Deep tunnelling of CD₃ in (Z)-1,3-pentadiene

The CD₃ group of (Z)-1,3-pentadiene (SMILES C=C/C=C\C), with the dihedral C–C–C–C near 180°, turns about its C–C bond. In cm⁻¹, on 2π-periodic functions,

H = −2.88 d²/dφ² + V, V = 258(1 − cos 3φ)/2 + 3(1 − cos 6φ)/2.

V was fitted to MP2/def2-TZVP energies along a relaxed scan, and F = 2.88 comes from the reduced moment of inertia; the rounded numbers define H.

The ground state, of energy E₀, has period 2π/3. The lowest level whose state gains a phase exp(2πi/3) over that angle lies higher by δ. Bound δ without subtracting two energies. All claims are about this model, not about experiment.

Bounds on E₀, δ and the integrals M and R are rounded outwards (lower ones down, upper ones up), but the tabulated q± and ψ± to the nearest. Ratios, percentages and bounds on δ come from the printed numbers.

Put θ = 3φ, let ψ be the ground state, and write M = ∫ψ² dθ and R = ∫ψ⁻² dθ over one period. Write the other state as fψ, with f(θ + 2π) = exp(2πi/3)f(θ). Then δ = min 25.92∫ψ²|f′|²/∫ψ²|f|². Over any period f changes by √3|f|, so by Cauchy–Schwarz 3|f|² ≤ R∫ψ²|f′|², and δ ≥ 77.76/(MR). Since 4·3 < 258, V rises all the way from θ = 0 to π, and ψ falls. Now try f = 1 + (exp(2πi/3) − 1)t, with t(θ) = R⁻¹∫₀^θ ψ⁻². It has |f|² = 1 − 3t(1 − t), and ψ²t ≤ θ/R up to π, so ∫ψ²|f|² ≥ M − 3π²/R and δ ≤ 77.76/(MR − 3π²).

A rough E₀ is enough. With c = cos θ, exp(1.48c) has local energy 75.22483 − 90.6384c + 53.77517c² ≥ 37, which is Barta's lower bound. The state cos^6(θ/2) has ⟨c⟩ = 6/7 and energy 25.92·6²/44 + 258/14 + 3·13/(7·8) ≈ 21.21 + 18.43 + 0.70. So 37 ≤ E₀ ≤ 40.4.

Start at the barrier top with ψ = 1, ψ′ = 0, and follow ψ″ = qψ, q = (V − E₀)/25.92, into the well. By Sturm's comparison a larger q makes ψ larger. On 8 steps of 22.5°, use q₊ = (max V − 37)/25.92 or q₋ = (min V − 40.4)/25.92, with values of ψ± at each step's end:

θ | V | q₋ | q₊ | ψ₋ | ψ₊
180° to 157.5° | 258.0 to 248.6 | 8.033 | 8.526 | 1.69 | 1.73
157.5° to 135° | 248.6 to 221.7 | 6.995 | 8.164 | 4.48 | 4.93
135° to 112.5° | 221.7 to 180.9 | 5.422 | 7.126 | 11.7 | 14.4
112.5° to 90° | 180.9 to 132.0 | 3.534 | 5.553 | 27.0 | 38.4
90° to 67.5° | 132.0 to 82.2 | 1.612 | 3.665 | 52.3 | 89.5
67.5° to 45° | 82.2 to 39.3 | −0.04309 | 1.744 | 82.7 | 176
45° to 22.5° | 39.3 to 10.3 | −1.163 | 0.08809 | 105 | 283
22.5° to 0° | 10.3 to 0.0 | −1.559 | −1.032 | held | 367

The first entries are cosh(2.834π/8) and cosh(2.920π/8). ψ₋ is held constant from the step on which it would turn down, since the true ψ keeps rising. Integrating exactly, M ≤ 2∫ψ₊² ≤ 145000 and R ≤ 2∫ψ₋⁻² ≤ 0.713, which already proves δ ≥ 0.000752 cm⁻¹. The table refines the steps, and its starred rows use 39.933 ≤ E₀ ≤ 39.934, from 9 plane waves and a Schur complement.

steps | M | R | δ | upper/lower | time
8 | [20900, 145000] | [0.687, 0.713] | [0.000752, 0.00543] | 7.2 | 1 ms
20 | [37600, 89600] | [0.688, 0.701] | [0.00123, 0.00301] | 2.4 | 2 ms
100 | [50200, 68300] | [0.6904, 0.6972] | [0.00163, 0.00225] | 1.38 | 7 ms
500 | [53100, 64600] | [0.6908, 0.6967] | [0.00172, 0.00213] | 1.24 | 40 ms
2500 | [53700, 63900] | [0.6909, 0.6966] | [0.00174, 0.00210] | 1.21 | 200 ms
2500* | [55010, 55340] | [0.695753, 0.695801] | [0.002019, 0.002034] | 1.0074 | 200 ms
20000* | [55153, 55195] | [0.6957730, 0.6957805] | [0.0020248, 0.0020280] | 1.0016 | 1.3 s

At 2500 steps the rough E₀ accounts for 96% of ln(upper/lower). In the end E₀ is known to 0.001 cm⁻¹ and δ to 3.2×10⁻⁶, or 0.16% of itself; subtraction would need both levels to 8 digits (uncertified, it gives 0.0020258). Half a tunnelling period of the CD₃ group in (Z)-1,3-pentadiene is about 8.2×10⁻⁹ s. Mathieu's deep-well formula 155.52·√(2/π)·s^(3/4)·exp(−4√s), with s = 258/25.92 ≈ 9.95370 and the term 3(1 − cos 6φ)/2 ignored, gives 0.00230, or 1.14 times the lower bound.

Gaps and ratios use the printed bounds unless stated. Intermediate decimals and uncertified values are each rounded from full precision. The final bounds are the row with 20000 steps, and the worked staircase is the first row.